A particle in a floor plan of nine rectangles

· · A · ·
· B C · ·
D E F G H
· · I · ·

The columns are 1, 2, 3, 2 and 1 wide, and the rows, from the top, 2, 4, 4 and 2 high. Bound the lowest eigenvalue λ of the continuum −∇² in the lettered region, with ψ = 0 on its walls. Which shared edges matter most to the lower bound?

Bounds are rounded outwards (lower ones down, upper ones up). Gaps and losses come from the printed bounds.

Enlarging the region lowers λ, so the enclosing 9×12 box gives λ ≥ π²(1/81 + 1/144) ≥ 0.1903. Rounding it into a disc of the same area 68 also lowers it (Faber–Krahn), so λ ≥ 2.4048²π/68 ≥ 0.2671. Along a wall-to-wall chord of length ℓ, the kinetic energy is at least π²/ℓ² per unit probability. Summed over the axis-parallel chords through a point, 1/ℓ² is 1/144 + 1/81 = 25/1296 in F; 1/81 + 1/64 = 145/5184 in E; 1/144 + 1/25 = 169/3600 in C; 1/64 + 1/25 = 89/1600 in B; 1/81 + 1/16 = 97/1296 in D, G and H; 1/144 + 1/9 = 17/144 in A and I. So λ ≥ 25π²/1296 ≥ 0.1903.

The inscribed 5×8 rectangle BCEF gives λ ≤ 89π²/1600 ≤ 0.5490. A better trial state mixes the normalized ground states of three rectangles, each extended by zero: u₁ on BCEF (5×8, level 0.5490), u₂ on DEFGH (9×4, level 0.7387) and u₃ on ACFI (3×12, level 1.166). Where they overlap, (∫uᵢuⱼ, ∫∇uᵢ·∇uⱼ) is (0.497, 0.138) for u₁u₂; (0.685, 0.318) for u₁u₃; (0.444, 0.0846) for u₂u₃. These are rounded to the safe side, and ψ = 10u₁ + 5u₂ + u₃ has ∫ψ² ≥ 193.84 and ∫|∇ψ|² ≤ 95.5395, so λ ≤ 0.4929.

Hersch's method gives each shared edge its own number p, and adds p∫ψ² over that edge to the energy on one side and −p∫ψ² on the other, which changes nothing in total. Each rectangle then separates into intervals with these Robin coefficients at their ends (∞ at walls), and λ is at least the lowest rectangle's level. The table gives each interval's two coefficients and its ground state, with rounded constants and coordinates measured within the rectangle, and adds up the exact levels, each rounded down.

rectangle | x ends: ground state | y ends: ground state | level ≥
A | (∞, ∞): sin(πx/3) | (−0.9, ∞): sinh(0.839(2−y)) | 1.096 − 0.705 = 0.391
B | (∞, −0.22): sin(0.613x) | (−0.24, ∞): sin(0.0863(4−y)) | 0.375 + 0.007 = 0.382
C | (0.22, ∞): sin(0.635(3−x)) | (−0.24, 0.9): sinh(0.166(4−y) + 0.19) | 0.402 − 0.028 = 0.374
D | (∞, −1.08): sinh(0.494x) | (∞, ∞): sin(πy/4) | −0.244 + 0.616 = 0.372
E | (1.08, −0.22): sin(0.348x + 0.31) | (∞, 0.24): sin(0.504y) | 0.120 + 0.253 = 0.373
F | (0.22, 0.54): cos(0.446x − 0.46) | (0.9, 0.24): sin(0.416y + 0.43) | 0.199 + 0.172 = 0.371
G | (−0.54, 1.08): sinh(0.484(2−x) + 0.48) | (∞, ∞): sin(πy/4) | −0.234 + 0.616 = 0.382
H | (−1.08, ∞): sinh(0.494(1−x)) | (∞, ∞): sin(πy/4) | −0.244 + 0.616 = 0.372
I | (∞, ∞): sin(πx/3) | (∞, −0.9): sinh(0.839y) | 1.096 − 0.705 = 0.391

Hence λ ≥ 0.371, set by F. Subdividing tightens this. Each row below uses the optimal p on its grid for the lower bound, and Rayleigh–Ritz with piecewise biquadratic functions for the upper one. Graded parts grow as 1:3:5:… from both ends.

parts per side | numbers p | functions | lower | upper | gap/upper | time
1 | 9 | 19 | 0.374 | 0.422 | 11% | 8 ms
2 equal | 54 | 109 | 0.383 | 0.416 | 7.9% | 10 ms
4 equal | 252 | 505 | 0.395 | 0.412 | 4.1% | 30 ms
8 equal | 1080 | 2161 | 0.4033 | 0.4107 | 1.8% | 70 ms
8 graded | 1080 | 2161 | 0.4066 | 0.4100 | 0.83% | 0.1 s
16 graded | 4464 | 8929 | 0.40885 | 0.40983 | 0.24% | 0.5 s

The certificate's 0.371 closes 73% of the gap between Faber–Krahn's 0.2671 and the upper bound 0.40983.

The undivided rectangles give 0.3748 with optimal p. Here one edge at a time is held at p = 0, a plain Neumann cut, and the others are re-optimized.

edge | size of its best p | λ ≥ | loss
F–G | 0.55 | 0.2895 | 0.0853
F–I | 0.91 | 0.3008 | 0.0740
D–E | 1.08 | 0.3086 | 0.0662
E–F | 0.22 | 0.3326 | 0.0422
C–F | 0.25 | 0.3394 | 0.0354
B–C | 0.23 | 0.3506 | 0.0242
G–H | 1.08 | 0.3595 | 0.0153
A–C | 0.91 | 0.3620 | 0.0128
B–E | 0.24 | 0.3635 | 0.0113

The largest p, 1.08 at D–E (tied with one other), isn't the most needed: its two rectangles hold 18% of the best trial state, and those of F–G hold 54%.